3 bosons with Coulomb, linear and harmonic forces in 2D

In the 2D continuum (ħ = 1), 3 bosons have H = Σ pᵢ²/2 + Σ (−1/rᵢⱼ + rᵢⱼ + rᵢⱼ²), with 3 pairs. Bound the lowest energy E at zero total momentum.

Final and intermediate bounds are rounded outwards (lower ones down, upper ones up), with their coefficients rounded in the safe direction. Gaps come from the printed numbers.

1. Hall and Post's identity. At zero total momentum Σ pᵢ² = Σ (pᵢ − pⱼ)²/3, so H is 2/3 of a sum over pairs of h = −∇² − 3/(2r) + 3r/2 + 3r²/2.

2. A Coulomb envelope. Positive powers of r are convex in 1/r, so they lie above their tangents, and −∇² − g/r ≥ −g²/(2ℓ + 1)² at angular momentum ℓ.
Touching at r = 0.3, h ≥ −∇² + 1.305 − 1.716/r ≥ 1.305 − 1.716²/1 ≥ −1.6397.
So E ≥ 2(−1.6397) ≥ −3.280.

3. Local energies. If φu > 0 and Q = r(h − ε)(φu)/φ ≥ 0, then h ≥ ε at that angular momentum, by Barta's inequality. The polynomial u is the series solution of Q = 0, cut off and rounded down.
ε = −0.96, φ = exp(−2r − 0.3r²): Q = −ru″ − (1 − 4r − 1.2r²)u′ + (0.5 − 1.84r − 0.9r² + 1.14r³)u.
Then u = 1 + 0.5r gives Q ≥ 0.41r − 1.22r² + 0.69r³ + 0.57r⁴ ≥ r(r − 0.54)²(1.30 + 0.57r), term by term.
ε = −0.832, φ = exp(−2r − 0.48r²): Q = −ru″ − (1 − 4r − 1.92r²)u′ + (0.5 − 1.248r − 2.34r² + 0.5784r³)u.
Then u = 1 + 0.5r + 0.25r² gives Q ≥ 0.002r + 0.121r² + 0.0564r³ − 0.296r⁴ + 0.144r⁵ ≥ r²(r − 1.27)²(0.06976 + 0.144r), term by term.
The first polynomial gives E ≥ 2(−0.96) = −1.92, and the last E ≥ 2(−0.832) = −1.664.

4. A trial state. With all 3 in exp(−r²/2), the relative motion has the oscillator energy 2, half of it kinetic, and Σ⟨1/rᵢⱼ⟩ = 3·√(π/2) ≥ 3.7599, Σ⟨rᵢⱼ⟩ = 3·√(π/2) ≤ 3.7600 and Σ⟨rᵢⱼ²⟩ = 3·2 = 6.

5. The upper bound. Stretching that state by t gives ⟨H⟩ ≤ 1/t² − 3.7599/t + 3.76t + 6t². At t = 0.394, E ≤ −0.688.

Result: −1.664 ≤ E ≤ −0.688. Relative to the trial state's kinetic energy, 1/0.394² ≈ 6.44, the gaps are 40.2% (Coulomb envelope), 19.1% (first polynomial) and 15.2% (last polynomial). The pair's numerical solution, which guided each ε, would give −1.608 (uncertified).

Second case. 3 bosons have H = Σ pᵢ²/2 + Σ (−2/rᵢⱼ + rᵢⱼ + rᵢⱼ²/4), with 3 pairs.

1. Hall and Post's identity. At zero total momentum Σ pᵢ² = Σ (pᵢ − pⱼ)²/3, so H is 2/3 of a sum over pairs of h = −∇² − 3/r + 3r/2 + 3r²/8.

2. A Coulomb envelope.
Touching at r = 0.2, h ≥ −∇² + 0.645 − 3.066/r ≥ 0.645 − 3.066²/1 ≥ −8.756.
So E ≥ 2(−8.756) ≥ −17.52.

3. Local energies.
ε = −8.61, φ = exp(−3.2r − 0.15r²): Q = −ru″ − (1 − 6.4r − 0.6r²)u′ + (0.2 − 1.03r − 0.42r² + 0.285r³)u.
Then u = 1 + 0.2r gives Q ≥ 0.29r − 0.506r² + 0.201r³ + 0.057r⁴ ≥ r(r − 0.91)²(0.304 + 0.057r), term by term.
ε = −8.474, φ = exp(−3.4r − 0.15r²): Q = −ru″ − (1 − 6.8r − 0.6r²)u′ + (0.4 − 2.486r − 0.54r² + 0.285r³)u.
Then u = 1 + 0.4r + 0.098r² gives Q ≥ 0.002r + 0.0776r² − 0.0571r³ + 0.0610r⁴ + 0.0279r⁵ ≥ 0, as 0.0571² ≤ 4·0.0776·0.0610.
The first polynomial gives E ≥ 2(−8.61) = −17.22, and the last E ≥ 2(−8.474) ≥ −16.95.

4. A trial state. As in the last case.

5. The upper bound. Stretching that state by t gives ⟨H⟩ ≤ 1/t² − 7.5198/t + 3.76t + 3t²/2. At t = 0.26, E ≤ −13.05.

Result: −16.95 ≤ E ≤ −13.05. Relative to the trial state's kinetic energy, 1/0.26² ≈ 14.8, the gaps are 30.2% (Coulomb envelope), 28.2% (first polynomial) and 26.4% (last polynomial). The pair's numerical solution would give −16.91 (uncertified).

Third case. 3 bosons have H = Σ pᵢ²/2 + Σ (1/rᵢⱼ + 2rᵢⱼ + rᵢⱼ²/2), with 3 pairs.

1. Hall and Post's identity. At zero total momentum Σ pᵢ² = Σ (pᵢ − pⱼ)²/3, so H is 2/3 of a sum over pairs of h = −∇² + 3/(2r) + 3r + 3r²/4.

2. A Coulomb envelope.
Touching at r = 0.73, h ≥ −∇² + 5.579025 − 0.6822255/r ≥ 5.579025 − 0.6822255²/1 ≥ 5.1135.
So E ≥ 2·5.1135 = 10.227.

3. Local energies.
ε = 6.4, φ = exp(−r − 0.34r²): Q = −ru″ − (1 − 2r − 1.36r²)u′ + (2.5 − 6.04r + 1.64r² + 0.2876r³)u.
Then u = 1 + 2.5r gives Q ≥ 5.21r − 10.1r² + 4.38r³ + 0.719r⁴ ≥ r(r − 0.94)²(5.73 + 0.719r), term by term.
ε = 6.73, φ = exp(−1.4r − 0.34r²): Q = −ru″ − (1 − 2.8r − 1.36r²)u′ + (2.9 − 7.33r + 1.096r² + 0.2876r³)u.
Then u = 1 + 2.9r + 2.3r² gives Q ≥ 3.33r² − 7.14r³ + 3.35r⁴ + 0.661r⁵ ≥ r²(r − 0.86)²(4.48 + 0.661r), term by term.
ε = 6.82, φ = exp(−1.9r − 0.34r²): Q = −ru″ − (1 − 3.8r − 1.36r²)u′ + (3.4 − 9.07r + 0.416r² + 0.2876r³)u.
Then u = 1 + 3.4r + 3.85r² + 1.83r³ gives Q ≥ 0.01r + 0.082r² + 4.338r³ − 6.553r⁴ + 1.868r⁵ + 0.5263r⁶ ≥ r³(r − 1.18)²(3.110 + 0.5263r), term by term.
ε = 6.873, φ = exp(−2.2r − 0.34r²): Q = −ru″ − (1 − 4.4r − 1.36r²)u′ + (3.7 − 10.353r + 0.008r² + 0.2876r³)u.
Then u = 1 + 3.7r + 4.904r² + 3.114r³ + 0.9694r⁴ gives Q ≥ 0.001r + 0.0079r² + 0.001168r³ + 2.2174r⁴ − 3.3274r⁵ + 0.90334r⁶ + 0.27879r⁷ ≥ r⁴(r − 1.189)²(1.5663 + 0.27879r), term by term.
The first polynomial gives E ≥ 2·6.4 = 12.8, and the last E ≥ 2·6.873 = 13.746.

4. A trial state. With all 3 in exp(−r²/2), the relative motion has the oscillator energy 2, half of it kinetic, and Σ⟨1/rᵢⱼ⟩ = 3·√(π/2) ≤ 3.7600, Σ⟨rᵢⱼ⟩ = 3·√(π/2) ≤ 3.7600 and Σ⟨rᵢⱼ²⟩ = 3·2 = 6.

5. The upper bound. Stretching that state by t gives ⟨H⟩ ≤ 1/t² + 3.76/t + 7.52t + 3t². At t = 0.74, E ≤ 14.115.

Result: 13.746 ≤ E ≤ 14.115. Relative to the trial state's kinetic energy, 1/0.74² ≈ 1.83, the gaps are 212% (Coulomb envelope), 71.9% (first polynomial) and 20.2% (last polynomial). The pair's numerical solution would give 13.789 (uncertified).